Bounds on ground-state correlations in the Hubbard model on the chain at n = 1/3

Spin-½ electrons move on an infinite one-dimensional lattice. The bonds are j–(j+1). Each site has two bonds.

  H = −Σ_bonds t T_ij + Σ_sites U d_i,

with T_ij = Σ_σ (c†_iσ c_jσ + h.c.), n_i = n_i↑ + n_i↓ and d_i = n_i↑ n_i↓. Here t = 1 and U = 4. There are n = 1/3 electrons per site, and e is the ground-state energy per site. What can be proved about ⟨d_0⟩ and ⟨S_0·S_1⟩, with S_i the spin at i, and about other local means, in any ground state averaged over the translations and point symmetries of H?

Bounds and proved ranges are rounded outwards (lower ends down, upper ends up). Percentages and ratios come from the printed numbers.

Averaging also over spin rotations changes none of the means bounded here. The state's expectation values (moments) have the given density, and obey four more kinds of constraint. Minimizing and maximizing a mean over all symmetric moments that do so is a semidefinite program, whose dual certifies the range.

Positivity: ⟨O†O⟩ ≥ 0 for every O on one bond, and for all linear combinations of the following. Operators are taken from windows: those of radius 0 to 7, counted in bonds, around the site 0 hold 1, 3, 5, 7, 9, 11, 13 and 15 sites. The largest supplies c_i; b_i. That of radius 6 supplies S_i; {n_i, n_i²}; c_i c_i; c†_i c_j; c_i c_j; ñ_i c_j; S_i c_j; c†_i c_j c_j; S_i S_j. Here a pair i, j is a bond; ñ_i = n_i − 1; b_iσ = (2n_i,−σ − 1)c_iσ. Adjoints and all spin components are included. These involve 670 moments and give e ≥ −0.5994.

Energy: a ground state lies below every trial state. Uncorrelated sites, filled at random so as to minimize just the on-site terms, have energy 0. A Hartree–Fock state (local spins up to 0.17, a net spin of 0.17 per site) gives e ≤ −0.5513. Matrix-product states of bond dimension 16, 40 and 100 give e ≤ −0.5832, −0.5842 and −0.5843. So the moments' energy is held below −0.5843.

Stationarity: ⟨[H, O]⟩ = 0 for every number-conserving O. A search among O of low degree gave 16 independent equations with no new moments, raising the bound to −0.5986. An example follows. We write P_ij = c†_i↑ c†_i↓ c_j↓ c_j↑ + h.c., X_ij = Σ_σ (c†_iσ c_jσ + h.c.) n_i,−σ, Y_ij = Σ_σ (c†_iσ c_jσ + h.c.)(n_i,−σ − n_j,−σ)², S_ij = ½ c†_i σ c_j + h.c. (σ being the Pauli matrices) and R_kij = c†_k↑ c†_k↓ (c_i↓ c_j↑ + c_j↓ c_i↑) + h.c.
O = Σ_σ n_i,−σ c†_iσ c_jσ − h.c., with i = 2, j = 1, gives after merging equivalent terms
  4⟨d_1⟩ − ⟨n_1 n_2⟩ + 4⟨S_1·S_2⟩ + 2⟨P_12⟩ + 2⟨Y_12⟩ + ⟨X_02⟩ − 0.5⟨n_2 T_13⟩ + 2⟨S_2·S_13⟩ + ⟨R_213⟩ = 0.
From the best trial state's unrounded means these terms are about 0.02, −0.05, −0.11, 0.02, 0.16, 0.05, −0.03, −0.11 and 0.05, which cancel to two decimals. Without stationarity, the moments found at the lowest and highest ⟨d_0⟩ make it −0.07 and 0.16.

Stability: the state is a ground state of H − μN for some chemical potential μ, so ⟨O†[H − μN, O]⟩ ≥ 0. This is imposed for linear combinations of one-site operators from the window of radius 6. Since μ is unknown, they have to conserve N. For Hermitian O it is the sum rule ⟨[O, [H, O]]⟩ ≥ 0:
  O = d_0 gives 2⟨X_01⟩ ≥ 0;
  O = n_0 gives 2⟨T_01⟩ ≥ 0.

The table has the proved ranges as constraints are added, and then as some are weakened again.
constraints | ⟨d_0⟩ | ⟨S_0·S_1⟩ | seconds
single bonds and energy | 0.0000 to 0.0206 | −0.0618 to 0.0103 | 0.1
positivity and energy | 0.0000 to 0.0121 | −0.0411 to −0.0011 | 7
+ stationarity | 0.0008 to 0.0085 | −0.0399 to −0.0022 | 7
+ stability | 0.0008 to 0.0085 | −0.0399 to −0.0022 | 8
all four, with the mean-field ceiling −0.5513 | 0.0000 to 0.0145 | −0.0602 to 0.0127 | 7
no energy ceiling | 0.0000 to 0.1667 | −0.1349 to 0.0834 | 6
no energy ceiling and no stability | 0.0000 to 0.1667 | −0.1355 to 0.0834 | 6
For ⟨d_0⟩, stationarity narrows the range by 36%. With no ceiling it is 22 times as wide. For ⟨S_0·S_1⟩, stationarity narrows the range by 5.8%. With no ceiling it is 5.8 times as wide.

With all constraints, the proved ranges are these, beside uncertified values.
mean | bonds apart | proved range | best trial state | mean field
⟨d_0⟩ | 0 | 0.0008 to 0.0085 | 0.0056 | 0.0000
⟨T_01⟩ | 1 | 0.587 to 0.619 | 0.607 | 0.551
⟨T_02⟩ | 2 | 0.393 to 0.539 | 0.486 | 0.276
⟨T_03⟩ | 3 | 0.151 to 0.425 | 0.351 | 0.000
⟨T_04⟩ | 4 | −0.061 to 0.301 | 0.220 | −0.138
⟨S_0·S_1⟩ | 1 | −0.0399 to −0.0022 | −0.0281 | 0.0088
⟨S_0·S_2⟩ | 2 | −0.065 to 0.028 | −0.038 | 0.023
⟨S_0·S_3⟩ | 3 | −0.107 to 0.096 | −0.031 | 0.028
⟨S_0·S_4⟩ | 4 | −0.110 to 0.102 | −0.014 | 0.027
⟨n_0 n_1⟩ | 1 | 0.020 to 0.065 | 0.048 | 0.035
⟨n_0 n_2⟩ | 2 | 0.048 to 0.118 | 0.085 | 0.092
⟨n_0 n_3⟩ | 3 | 0.047 to 0.164 | 0.102 | 0.111
⟨n_0 n_4⟩ | 4 | 0.046 to 0.169 | 0.107 | 0.106
⟨P_01⟩ | 1 | −0.002 to 0.016 | 0.010 | 0.000
⟨P_02⟩ | 2 | −0.007 to 0.017 | 0.007 | 0.000
⟨P_03⟩ | 3 | −0.012 to 0.017 | 0.004 | 0.000

The sign of the spin correlation is antiferromagnetic for ⟨S_0·S_1⟩, and left open for ⟨S_0·S_2⟩, ⟨S_0·S_3⟩ and ⟨S_0·S_4⟩. The ranges exclude the mean-field value of ⟨d_0⟩, ⟨T_01⟩, ⟨T_02⟩, ⟨T_03⟩, ⟨T_04⟩ and ⟨S_0·S_1⟩. The energy itself is known to 2.4% of the 0.5843 gained over the uncorrelated sites: −0.5986 ≤ e ≤ −0.5843.